Ground-state conditions that use the Hamiltonian: three empty orbitals and three lone pairs of BS⁺ at 2.60 Å

BS⁺, with its nuclei 2.60 Å apart along z. We keep 6 electrons in 6 localized RHF/cc-pVDZ orbitals, and freeze the other 14. Filled in the mean field: 1 = s(B), 2 = px(S), 3 = py(S). Empty: 4 = pz(B), 5 = px(B), 6 = py(B).

H = Σ h_pq E_pq + ½ Σ (pq|rs)(E_pq E_rs − δ_qr E_ps), where E_pq = a_p†a_q + b_p†b_q, and a and b annihilate up and down electrons. Our bounds are for this finite model, defined by these rounded integrals, with h_pq = h_qp, (pq|rs) = (qp|rs) = (rs|pq) and all others zero. All energies are in millihartree.
h11 = −2206, h22 = −2275, h33 = −2275, h44 = −1935, h55 = −1897, h66 = −1897, h14 = −159, h25 = 57, h36 = 57
(11|11) = 491, (11|22) = 211, (11|33) = 211, (11|44) = 476, (11|55) = 460, (11|66) = 460, (22|22) = 459, (22|33) = 409, (22|44) = 208, (22|55) = 209, (22|66) = 204, (33|33) = 459, (33|44) = 208, (33|55) = 204, (33|66) = 209, (44|44) = 498, (44|55) = 433, (44|66) = 433, (55|55) = 467, (55|66) = 420, (66|66) = 467
(12|12) = 4, (13|13) = 4, (14|14) = 100, (15|15) = 93, (16|16) = 93, (23|23) = 25, (24|24) = 3, (25|25) = 19, (26|26) = 2, (34|34) = 3, (35|35) = 2, (36|36) = 19, (45|45) = 25, (46|46) = 25, (56|56) = 24
(11|14) = 13, (11|25) = 44, (11|36) = 44, (22|14) = 37, (22|25) = −51, (22|36) = −41, (33|14) = 37, (33|25) = −41, (33|36) = −51, (44|14) = −4, (44|25) = 40, (44|36) = 40, (55|14) = 4, (55|25) = 45, (55|36) = 38, (66|14) = 4, (66|25) = 38, (66|36) = 45
(12|15) = 17, (12|24) = 1, (12|45) = 2, (13|16) = 17, (13|34) = 1, (13|46) = 2, (14|25) = −2, (14|36) = −2, (15|24) = 3, (15|45) = −2, (16|34) = 3, (16|46) = −2, (23|26) = −5, (23|35) = −5, (23|56) = 3, (24|45) = 4, (25|36) = 16, (26|35) = 2, (26|56) = 4, (34|46) = 4, (35|56) = 4

We want to raise a lower bound on the energy E of the lowest singlet by using that it is an eigenstate, and not just any state. The variational 2-RDM (two-electron reduced density matrix) lower bound, or bootstrap, is a semidefinite program. Its unknowns are the one- and two-body moments (expectation values), and it minimizes ⟨H⟩ under conditions that the true state meets. The moments that it finds, the minimizer, need not be those of any state. They can be taken real, and averaged over spin rotations and the changes of orbitals' signs that leave H unchanged. We start with the sum rules ⟨N⟩ = 6, ⟨E_pq N⟩ = 6⟨E_pq⟩ and ⟨S²⟩ = 0, and with ⟨O†O⟩ ≥ 0 for every O that removes two electrons (the P condition), adds two (Q) or moves one (G). We first tried the removal, attachment and spin-flip conditions below on top of P, Q and G, with thresholds just under the exact ones, and together they closed 12% of the gap. At each step we try further conditions, going on to larger ones, up to a limit, if none gains much. We shortlist them by their results, and from that list keep the cheapest that gains at least two thirds as much as the best.

For orbital 1, say, α1 = a1†a1, β1 = b1†b1, α1′ = 1 − α1, n1 = E11, m1 = 2 − n1, S1 is its spin, and z1, s1 and d1 project on zero, single and double occupation. A configuration lists the number of electrons in each orbital. The upper bound comes from a trial state, here the lowest singlet eigenvector, at −8891.339. Its main configurations, with their weights rounded down, are 222000 92.9%, 022200 2.4%, 022020 1.9%, 022002 1.9%, 211011 0.24%, 202020 0.07%. Numbers are computed in floating point unless they are called proved. Proved bounds are rounded outwards. Unproved energies and gains can be off by 1 in their last digit, as we round them so that they add up. Working uses the printed numbers, an expectation value given without working uses the unrounded moments, and a 0 may be a small number rounded.

Erdahl's T1 condition is ⟨O†O + OO†⟩ ≥ 0 for any sum O of products of three annihilators. The three-body terms cancel.
If O takes the state into sectors whose energies are all at least E + Δ, then ⟨O†[H, O]⟩ ≥ Δ⟨O†O⟩. With O a combination of single annihilators (removal) or creators (attachment), this is a matrix condition on the two-body moments, as in the extended Koopmans theorem. For spin flips, O is a combination of the a_p†b_q, and we add the same inequality for O†, which cancels the three-body terms.

We need proved thresholds Δ. The trial state proves E ≤ −8891.338, and P, Q, G and all of T1 prove these bounds on the neighbouring sectors, all rounded outwards.
Removing an electron gives a doublet, at least −8303.533. So removal energies are at least −8303.533 − (−8891.338) ≥ 587.
Adding an electron gives a doublet, at least −9157.969. So attachment energies are at least −9157.969 − (−8891.338) ≥ −267.
Flipping a spin gives a triplet, at least −8831.984. So spin-flip energies are at least −8831.984 − (−8891.338) ≥ 59.

Step 1. P, Q and G give −8893.633, which leaves a gap of 2.294. We show a few of the moments, rounded, in units of 10⁻⁴. We mostly pick ones that differ a lot from the trial state's, or that a test below depends on.
moment | meaning | trial state | minimizer
d5 | px(B) doubly occupied | 209 | 235
m2 | holes in px(S) | 51 | 178
m3 | holes in py(S) | 51 | 178
m1m3 | holes in s(B) times holes in py(S) | 7 | 201
S2·S5 | spin correlation of px(S) and px(B) | −25 | −68
E52 | an electron from px(S) to px(B) | 324 | 603
E63 | an electron from py(S) to py(B) | 324 | 603
Against the trial state, the minimizer changes the terms of H that move no electrons by +7.19. Among the others, it saves most on moving an electron from px(S) to px(B) (−1.80), then an electron from py(S) to py(B) (−1.80), then a pair from s(B) to pz(B) (−1.69).
With K = n4 + n5 + n6 electrons excited, ⟨K(K − 1)⟩/⟨K⟩ would be 1 for double excitations alone. It is 1.01 in the trial state and 1.41 in the minimizer, whose excitations come in larger bunches.

The largest Δ at which each condition holds in the trial state is 613 for removal, −261 for attachment and 123 for spin flips, and in the minimizer 620, −279 and 102. That leaves out the eigenvectors of the right-hand side's matrix with eigenvalues under 0.0001.

At each step we search separately for broken removal, attachment and spin-flip inequalities, and reserve up to two numbered tests for them in this step, and up to one in each later step, even if other kinds of test promise more. To find the other numbered tests, we scan thousands of simple inequalities at the minimizer, and pick a few that it breaks, favouring short ones with a large estimated gain.

(1) This tests the energy of adding an electron to py(S) and py(B), with O = 6 a3† − a6†. We write out the commutator's largest terms, with the moments as plain numbers, and add the others last.
⟨O†[H, O]⟩ = ⟨−265 − 11242.5 m3 − 2109 E63 − 3655.5 m1m3 + 3699.75 m3n6 + 3546 m3n5 − 7252.5 m2m3 + …⟩ = −265 − 11242.5(0.0178) − 2109(0.0603) − 3655.5(0.0201) + 3699.75(0.0193) + 3546(0.0162) − 7252.5(0.0071) + 128.6 ≈ −459.81
⟨O†O⟩ = ⟨1 + 18 m3 − ½ n6 + 6 E63⟩ = 1.6558
With Δ = −267, ⟨O†[H, O]⟩ − Δ⟨O†O⟩ = −459.81 + 267(1.6558) ≈ −17.71, which is impossible. The trial state gives 9.36. Mixing in 17.71/27.07 ≈ 65% of the trial state would repair it, so alone it can close at most that much of the gap.

(2) An odd number of electrons in px(S) leaves a net spin. With Y = m2 − 1 and T = S2 + 2 S5, Y + 2Tz is odd, so its square is at least 1, and averaging over rotations gives 3Y² + 4T² ≥ 3.
⟨Y²⟩ = ⟨1 − m2 + 2 z2⟩ = 10000 − 178 + 2(23) = 9868
⟨T²⟩ = ⟨¾ s2 + 3 s5 + 4 S2·S5⟩ = ¾(133) + 3(66) + 4(−68) = 25.75
⟨3Y² + 4T² − 3⟩ = 3(9868) + 4(25.75) − 30000 = −293, which is impossible. The trial state gives 20.7.

T2 is like T1, but for products of a creator followed by two annihilators. Braces limit O to some orbitals. Three sets in braces give the orbitals for each of O's three factors. Doublet or quartet limits O to that spin. We can ask that a few orbitals have a positive reduced density matrix, with only the electron numbers and spins that the other orbitals can complete. Its higher moments are new unknowns, shared with any other condition on those orbitals.
A condition's cost is its number of Lagrange multipliers: one for an equation or inequality, and r(r + 1)/2 for each spin block with r rows, which makes 2034 for P, Q and G. Its least eigenvalue is that of its matrix at the current minimizer, in the moments' units, with a row for each distinct product of operators. Its gain is the rise in the bound when we add it and solve again. A density matrix has a row for each allowed state. Higher moments are chosen to make the least eigenvalue as large as possible, even where kept conditions share them.
To search for good orbitals for a type of condition, we estimate the gains of many choices, solve with up to three of the most promising, and list the best. Other candidates may just take the orbitals of a numbered test. In all we solve with 11 conditions, and list 8.
condition | cost | least eigenvalue | gain
(1) alone | 1 | – | 0.071
density matrix of {2,5} | 15 | −3.4 | 0.042
removal energies ≥ 587 | 21 | – | 0.000
attachment energies ≥ −267 | 21 | – | 0.252
(2) for every choice of orbitals | 30 | – | 0.143
T1 on {1,2,3} | 37 | 9281 | 0.000
quartet T2 on {5,6}†{2,5,6}{3,5,6} | 78 | −20 | 0.367
spin-flip energies ≥ 59 | 666 | – | 0.000
We keep attachment energies ≥ −267, and the gap falls to 2.042.

Step 2.
moment | meaning | trial state | minimizer
d5 | px(B) doubly occupied | 209 | 222
d6 | py(B) doubly occupied | 209 | 222
m1m2 | holes in s(B) times holes in px(S) | 7 | 166
m1m3 | holes in s(B) times holes in py(S) | 7 | 166
E52E63 | electrons from px(S) to px(B) and from py(S) to py(B) | −955 | −1343
⟨K(K − 1)⟩/⟨K⟩ is 1.38, against 1.01 in the trial state.

(3) W = 2 S2·S5 + S3·S5 vanishes unless px(B) has an unpaired electron. If only orbital 2 has one too, W ≥ −3/2, and if only 3 has, W ≥ −¾. If both have, W is ¾ in the quartet and −¾ ± ½√3 in the doublets. So, rounding down, W ≥ −(13/8) s5.
⟨(13/8) s5 + 2 S2·S5 + S3·S5⟩ = (13/8)(38) + 2(−44) + (−3) = −29.25, which is impossible. The trial state gives 8.1.

(4) The spin of py(S) can couple to py(B) only while that holds one electron, and S3·S6 is −¾ in a singlet and ¼ in a triplet. So S3·S6 ≥ −¾ s6.
⟨¾ s6 + S3·S6⟩ = ¾(38) + (−44) = −15.5, which is impossible. The trial state gives 1.3.

The stability condition is ⟨[O†, [H, O]]⟩ ≥ 0 for every combination O of the E_pq, which keeps N and S and so can't lower the energy.
We solve with 10 conditions, and list 8.
condition | cost | least eigenvalue | gain
(4) alone | 1 | – | 0.037
removal energies ≥ 587 | 21 | – | 0.000
(4) for every choice of orbitals | 30 | – | 0.083
quartet T2 on {5,6}†{2,5,6}{3,5,6} | 78 | −15 | 0.335
density matrix of {2,3,5} | 105 | −0.74 | 0.112
T1 on {1,4,5,6} | 220 | −40 | 0.465
stability condition | 666 | – | 0.000
spin-flip energies ≥ 59 | 666 | – | 0.000
We keep quartet T2 on {5,6}†{2,5,6}{3,5,6}, and the gap falls to 1.707.

Step 3.
moment | meaning | trial state | minimizer
m1m2 | holes in s(B) times holes in px(S) | 7 | 162
m1m3 | holes in s(B) times holes in py(S) | 7 | 162
n4n6 | electrons in pz(B) times electrons in py(B) | 5 | 96
E41² | a pair from s(B) to pz(B) | −3031 | −3119
E64² | a pair from pz(B) to py(B) | 444 | 459
⟨K(K − 1)⟩/⟨K⟩ is 1.34, against 1.01 in the trial state.

(5) An orbital that is empty or doubly occupied acts as a spin ½ (Anderson's pseudospin), which adding a pair flips. W = ¼[(n4 − 1)(n6 − 1) + (E46² + E64²)] is a product of the pseudospins of pz(B) and py(B). It is ¼ or −¾ if neither is singly occupied, and otherwise 0. So W ≤ ¼(1 − s6).
⟨¼(1 − s6) − W⟩ = ⟨¼ n4 + ½ d6 − ¼ n4n6 − ½ E64²⟩ = ¼(551) + ½(224) − ¼(96) − ½(459) = −3.75, which is impossible. The trial state gives 5.4. So alone it can close at most 3.75/9.15 ≈ 41% of the gap.

We solve with 9 conditions, and list 6.
condition | cost | least eigenvalue | gain
(5) alone | 1 | – | 0.008
density matrix of {4,6} | 15 | −2.1 | 0.010
removal energies ≥ 587 | 21 | – | 0.000
quartet T2 on {1,4,5}†{1,5}{2,5} | 45 | −15 | 0.075
T1 on {1,4,5,6} | 220 | −42 | 0.441
spin-flip energies ≥ 59 | 666 | – | 0.000
We keep T1 on {1,4,5,6}, and the gap falls to 1.266.

Step 4. The unit is now 10⁻⁵.
moment | meaning | trial state | minimizer
m2 | holes in px(S) | 515 | 1251
m3 | holes in py(S) | 515 | 1251
n4n5 | electrons in pz(B) times electrons in px(B) | 49 | 1097
E52 | an electron from px(S) to px(B) | 3239 | 3513
E13E64 | electrons from py(S) to s(B) and from pz(B) to py(B) | −99 | −652
Against the trial state, the minimizer changes the terms of H that move no electrons by +3.30. Among the others, it saves most on moving an electron from px(S) to px(B) (−0.80), then an electron from py(S) to py(B) (−0.80), then two electrons from px(S) and py(S) to px(B) and py(B) (−0.65).
⟨K(K − 1)⟩/⟨K⟩ is 1.25, against 1.01 in the trial state.

(6) This tests the amplitude for moving two electrons from py(S) and pz(B) to s(B) and py(B) with the T2 operators u = b1†a1a3, v = b6†a3a6 and w = b4†a1a6, writing (u,v) for ⟨u†v + vu†⟩.
(u,u) = ⟨α1β1′α3 + α1′β1α3′⟩ = ⟨½ m1 − z1 + ⅔ S1·S3⟩ = ½(12832) − 6405 + ⅔(−30) = −9, which is already impossible
(v,v) = ⟨α3α6β6′ + α3′α6′β6⟩ = ⟨½ n6 − d6 + ⅔ S3·S6⟩ = ½(4914) − 2199 + ⅔(−386) ≈ 0.7
(w,w) = ⟨α1β4′α6 + α1′β4α6′⟩ = ⟨½ n6 + ¼ m1n4 − ¼ m1n6 − ¼ n4n6 + ⅓ S1·S4 + ⅓ S1·S6 + ⅓ S4·S6⟩ = ½(4914) + ¼(10243) − ¼(8902) − ¼(1097) + ⅓(−17) + ⅓(30) + ⅓(27) ≈ 2531
(u,v) = ⟨a1†b6†b1a6⟩ = ⟨−⅔ S1·S6⟩ = −⅔(30) = −20
(u,w) = ⟨−a6†b1†b4a3⟩ = ⟨−⅙ E13E64 − ⅓ E63E14⟩ = −⅙(−652) − ⅓(−637) = 321
(v,w) = ⟨−a1†b6†b4a3⟩ = ⟨−⅓ E13E64 − ⅙ E63E14⟩ = −⅓(−652) − ⅙(−637) = 323.5
For O = 4u + 4v − w, (O,O) = 16(−9) + 16(0.7) + 2531 + 32(−20) − 8(321) − 8(323.5) ≈ −3398, which is impossible. The trial state gives 1242. So alone it can close at most 3398/4640 ≈ 73% of the gap.

(7) W = ¼[(n4 − 1)(n5 − 1) + (E45² + E54²)] is a product of the pseudospins of pz(B) and px(B). It is ¼ or −¾ if neither is singly occupied, and otherwise 0. So W ≤ ¼(1 − s4).
⟨¼(1 − s4) − W⟩ = ⟨¼ n5 + ½ d4 − ¼ n4n5 − ½ E54²⟩ = ¼(4914) + ½(2505) − ¼(1097) − ½(4551) ≈ −69, which is impossible. The trial state gives 126. So alone it can close at most 69/195 ≈ 35% of the gap.

We solve with 25 conditions, and list 12. From a long list like this one we also drop some at random, but never the best of all.
condition | cost | least eigenvalue | gain
(6) alone | 1 | – | 0.067
(7) alone | 1 | – | 0.040
(6) with any coefficients | 6 | −104 | 0.114
removal energies ≥ 587 | 21 | – | 0.000
quartet T2 on {1,4,5}†{1,5}{2,5} | 45 | −107 | 0.116
quartet T2 on {1,4,6}†{3,6}{4,6} | 45 | −155 | 0.127
density matrix of {3,4,6} | 105 | −18 | 0.150
quartet T2 on {1,4,5}†{1,3,4,5}{2,3,4,5} | 465 | −169 | 0.304
T2 on {1,4}†{1,4}{2,3,5,6} | 664 | −189 | 0.271
spin-flip energies ≥ 59 | 666 | – | 0.000
T1 on {1,2,4,5,6} | 875 | −145 | 0.091
quartet T2 on {1,2,4,5,6}†{2,4,5,6}{3,4,5,6} | 1275 | −188 | 0.484
The last addition has raised the gain of quartet T2 on {1,4,5}†{1,5}{2,5} from 0.075 to 0.116. We keep quartet T2 on {1,2,4,5,6}†{2,4,5,6}{3,4,5,6}, and the gap falls to 0.782.

Step 5. The unit is now 10⁻⁴.
moment | meaning | trial state | minimizer
m2 | holes in px(S) | 51 | 120
m3 | holes in py(S) | 51 | 111
S1·S2 | spin correlation of s(B) and px(S) | 0 | −13
E61² | a pair from s(B) to py(B) | −2732 | −2815
E12E54 | electrons from px(S) to s(B) and from pz(B) to px(B) | −10 | −33
⟨K(K − 1)⟩/⟨K⟩ is 1.16, against 1.01 in the trial state.

(8) This tests the amplitude for moving a pair from s(B) to pz(B) with the T2 operators u = b1†a1a2, v = b4†a1a5, w = b5†a2a5 and x = b1†a4a5.
(u,u) = ⟨α1β1′α2 + α1′β1α2′⟩ = ⟨½ m1 − z1 + ⅔ S1·S2⟩ = 1
(v,v) = ⟨α1β4′α5 + α1′β4α5′⟩ = ⟨½ n5 + ¼ m1n4 − ¼ m1n5 − ¼ n4n5 + ⅓ S1·S4 + ⅓ S1·S5 + ⅓ S4·S5⟩ = 260
(w,w) = ⟨α2α5β5′ + α2′α5′β5⟩ = ⟨½ n5 − d5 + ⅔ S2·S5⟩ = 2
(x,x) = ⟨β1′α4α5 + β1α4′α5′⟩ = ⟨1 − ½ m1 − ½ n4 − ½ n5 + ¼ m1n4 + ¼ m1n5 + ¼ n4n5 + ⅓ S1·S4 + ⅓ S1·S5 + ⅓ S4·S5⟩ = 9328
(u,v) = ⟨−a5†b1†b4a2⟩ = ⟨−⅙ E12E54 − ⅓ E52E14⟩ = 28
(u,w) = ⟨a1†b5†b1a5⟩ = ⟨−⅔ S1·S5⟩ = −2
(u,x) = ⟨a4†a5†a2a1⟩ = ⟨⅙ E41E52 − ⅙ E51E42⟩ = 111
(v,w) = ⟨−a1†b5†b4a2⟩ = ⟨−⅓ E12E54 − ⅙ E52E14⟩ = 22
(v,x) = ⟨−a4†b4†b1a1⟩ = ⟨−½ E41²⟩ = 1507
(w,x) = ⟨−a4†b5†b1a2⟩ = ⟨−⅙ E41E52 − ⅓ E51E42⟩ = 119
For O = 17u − 8v + 8w + x, (O,O) = 289(1) + 64(260) + 64(2) + 9328 − 272(28) + 272(−2) + 34(111) − 128(22) − 16(1507) + 16(119) = −3025, which is impossible. The trial state gives 584.

T2′ extends T2 by letting each of its two squares add its own single annihilators, on any of the same orbitals, to O.
We solve with 16 conditions, and list 10.
condition | cost | least eigenvalue | gain
(8) with any coefficients | 10 | −7.3 | 0.017
removal energies ≥ 587 | 21 | – | 0.000
T2′ on {3,4,6}†{3,6}{4,6} | 423 | −5.5 | 0.037
quartet T2 on {1,4,5}†{1,3,4,5}{2,3,4,5} | 465 | −9.7 | 0.044
spin-flip energies ≥ 59 | 666 | – | 0.004
density matrix of {1,2,4,5} | 860 | −0.47 | 0.175
T1 on {1,2,4,5,6} | 875 | −9.5 | 0.032
quartet T2 on {1,5,6}†{1,3,4,5,6}{2,3,4,5,6} | 1035 | −8.3 | 0.064
all of T1 | 2695 | −22 | 0.102
T2′ on {1,4,5,6} | 2928 | −25 | 0.459
We keep T2′ on {1,4,5,6}, and the gap falls to 0.323.

How much does the threshold matter? The least attachment energy, from the sectors' lowest eigenvalues, is −262.5. We impose the attachment condition with several thresholds, valid or not.
Δ | bound at the start | with our other additions
−317 | −8893.633 | −8891.662
−267 | −8893.381 | −8891.662
−256 | −8892.842 | −8891.588
−241 | −8877.071 | −8876.574
−161 | over 100 above the trial state | over 100 above the trial state
From Δ = −241 on, a result lies above the trial state's −8891.339. So a threshold that is only guessed can give a false bound.

Our five additions cost 4522. Leaving out each addition in turn would lose 0.000, 0.000, 0.000, 0.028 and 0.459. So T1 on {1,4,5,6}, for one, could now be dropped. For comparison, P, Q and G leave 2.294 alone, or 0.014 with all of T2′.

For the conditions that we kept, the Lagrange multipliers write H as a constant plus terms with nonnegative expectation values (a sum-of-squares certificate, too long to print). Rounding them and the trial state, checking in exact arithmetic and rounding the result outwards proves −8891.662 ≤ E ≤ −8891.338.
Evaluating the certificate in the trial state shows where the remaining gap is, rounded so as to add up: 0.021 in P, 0.017 in Q, 0.173 in G, 0.048 in quartet T2 on {1,2,4,5,6}†{2,4,5,6}{3,4,5,6} and 0.064 in T2′ on {1,4,5,6}. The other conditions have under 0.001 each.